First hole band in a continuum model of alternately twisted trilayer MoTe₂ at 2.5°

Take a moiré period of 8.1 nm and a mass of 0.6 mₑ, rounded so that a wave p = (h, j), in reciprocal vectors 60° apart, costs 51|p|² = 51(h² + hj + j²) meV. Summing over g = (1, 0), (−1, 1), (0, −1), and with illustrative couplings, one valley's holes see −30 Σ cos(g·r + 108°) in layer 1, −60 Σ cos(g·r − 108°) in layer 2 and −30 Σ cos(g·r + 108°) in layer 3. Tunnelling out of layer 2 multiplies by −24 Σ exp(iq·r), over q = (−1/3, −1/3), (2/3, −1/3), (−1/3, 2/3). Bloch vector k has p = k + G + K in layers 1 and 3 and k + G − K in layer 2, with K = (1/3, 1/3). G is any reciprocal vector. With bands E₁(k) ≤ E₂(k) ≤ …, bound the first one's width W and the gap Δ = min E₂ − max E₁, and test whether the band is topological.

Bounds not marked as approximate are rounded outwards (lower ones down, upper ones up), scaled squared distances up and margins down. Percentages and bounds on W and Δ come from the printed numbers.

The potential is at least −176.1 and the tunnelling at most 101.9 in norm, so H ≥ 51|p|² − 278. Using that on the waves beyond a cutoff, in the Schur complement, gives a lower matrix to set against Ritz's. At Γ and ±K, combine each wave with its turns by 120°, which takes (1, 0) to (−1, 1), and by 240°, weighted by 1, ωᵐ and ω²ᵐ, with ω = exp(2πi/3). H conserves this rotation index m, and the waves with |p|² ≤ 1/3 give these small matrices:

k | m | layer: diagonal entry | size of coupling | lowest level ≤ | with more waves
Γ | 0 | 1: 17 − 30 cos 108° ≈ 26.271; 2: 17 − 60 cos 108° ≈ 35.541; 3: 17 − 30 cos 108° ≈ 26.271 | 48, 48 | −37.134 | [−46.478, −46.477]
Γ | 1 | 1: 17 − 30 cos 228° ≈ 37.074; 2: 17 − 60 cos 228° ≈ 57.148; 3: 17 − 30 cos 228° ≈ 37.074 | 24, 24 | 11.717 | [−38.761, −38.760]
Γ | 2 | 1: 17 − 30 cos 348° ≈ −12.344; 2: 17 − 60 cos 348° ≈ −41.689; 3: 17 − 30 cos 348° ≈ −12.344 | 24, 24 | −63.993 | [−93.607, −93.606]
K | 0 | 1: 17 − 30 cos 108° ≈ 26.2705; 2: 0; 3: 17 − 30 cos 108° ≈ 26.2705 | 24√3, 24√3 | −47.102 | [−94.288, −94.287]
K | 1 | 1: 17 − 30 cos 348° ≈ −12.344; 3: 17 − 30 cos 348° ≈ −12.344 | 0 | −12.344 | [−39.598, −39.597]
K | 2 | 1: 17 − 30 cos 228° ≈ 37.074; 3: 17 − 30 cos 228° ≈ 37.074 | 0 | 37.074 | [−35.133, −35.132]
−K | 0 | 1: 0; 2: 17 − 60 cos 108° ≈ 35.541; 3: 0 | 24√3, 24√3 | −43.644 | [−56.622, −56.621]
−K | 1 | 2: 17 − 60 cos 348° ≈ −41.6889 | – | −41.688 | [−93.380, −93.379]
−K | 2 | 2: 17 − 60 cos 228° ≈ 57.148 | – | 57.148 | [−31.115, −31.114]

In the whole zone |k| ≤ 1/√3, and one lower matrix serves for all levels below −38 if the omitted waves lie higher:

waves | omitted waves at least | upper − lower for E₁ and E₂ at the corners
36 | 51(√(13/3) − 1/√3)² − 278 ≈ −163 | no bound
63 | 51(√(19/3) − 1/√3)² − 278 ≈ −86 | no bound
108 | 51(√(31/3) − 1/√3)² − 278 ≈ 77 | up to about 0.26
162 | 51(√(49/3) − 1/√3)² − 278 ≈ 334 | up to about 0.0021
270 | 51(√(76/3) − 1/√3)² − 278 ≈ 735 | up to about 2.3×10⁻⁶

The rotations and a mirror with complex conjugation leave 1/6 of the zone, a triangle with corners Γ = (0, 0), K′ = (2/3, −1/3) and K = (1/3, 1/3) (K′ is equivalent to −K). Cut it into cells, and let μ ≤ E₁ be the lower matrix's least eigenvalue. For any point c, μ − 51|k − c|² is concave in k, so its least value at the corners bounds the whole cell. With rounded entries, four triangles give E₁ ≥ −97.170:

corners | μ there | c | 51 × squared distance to c | least difference
Γ, (1/3, −1/6), (1/6, 1/6) | −93.607, −93.588, −93.894 | (0.17, 0.01) | 1.566, 1.481, 1.226 | −95.173
(1/6, 1/6), (1/3, −1/6), K | −93.894, −93.588, −94.288 | (0.33, 0.1) | 1.032, 3.582, 2.817 | −97.170
(1/3, −1/6), (1/2, 0), K | −93.588, −93.823, −94.288 | (0.33, 0.1) | 3.582, 1.117, 2.817 | −97.170
(1/3, −1/6), K′, (1/2, 0) | −93.588, −93.380, −93.823 | (0.49, −0.15) | 1.400, 1.655, 1.230 | −95.053

From above, freeze each cell's lowest state at its centre. Its energy is convex in k, so the corners prove E₁ ≤ −90.085:

corners | frozen state's energy there
Γ, (1/3, −1/6), (1/6, 1/6) | −92.145, −92.200, −92.387
(1/6, 1/6), (1/3, −1/6), K | −93.461, −90.133, −91.169
(1/3, −1/6), (1/2, 0), K | −90.085, −93.380, −91.215
(1/3, −1/6), K′, (1/2, 0) | −92.141, −91.857, −92.287

E₂ is bounded from below like E₁, after adding to the lower matrix a large multiple of the projector on the centre's lowest state, which has rank one. Conversely, E₁ ≤ −94.28718 at K, E₁ ≥ −93.37969 at K′ and E₂ ≤ −56.62131 at K′, so Δ ≤ 36.75838 and W ≥ 0.90749. The slack is the distance to that, as a share of it. Now bisect the worst cell repeatedly, each half keeping its parent's bound if that is better. Here the corner values and distances aren't rounded.

triangles, at most | min E₁ ≥ | max E₁ ≤ | min E₂ ≥ | W ≤ | slack | time
4 | −97.135 | −90.085 | −56.876 | 7.050 | 677% | 2.2 s
16 | −94.771 | −92.665 | −56.622 | 2.106 | 132% | 10 s
64 | −94.288 | −93.352 | −56.622 | 0.936 | 3.1% | 26 s
256 | −94.28766 | −93.37968 | −56.62138 | 0.90798 | 0.054% | 39 s

So 0.90749 ≤ W ≤ 0.90798 and 36.75830 ≤ Δ ≤ 36.75838 meV. The band is isolated, with Δ/W ≥ 40, and has m = 2, 0 and 1 at Γ, K and −K. Up to sign, their sum is the Chern number modulo 3, so that is a multiple of 3, perhaps zero.

As the bias (half of which is added to layer 1, and half taken from the last layer) varies from its 0 meV, these are the lowest state's m and the least margin by which it lies below the next:

bias | Γ | K | −K
0 | 2, by 47 | 0, by 54 | 1, by 36
5 | 2, by 47 | 0, by 54 | 1, by 36
15 | 2, by 46 | 0, by 51 | 1, by 35
40 | 2, by 41 | 0, by 41 | 1, by 30
80 | 2, by 23 | 0, by 22 | 1, by 15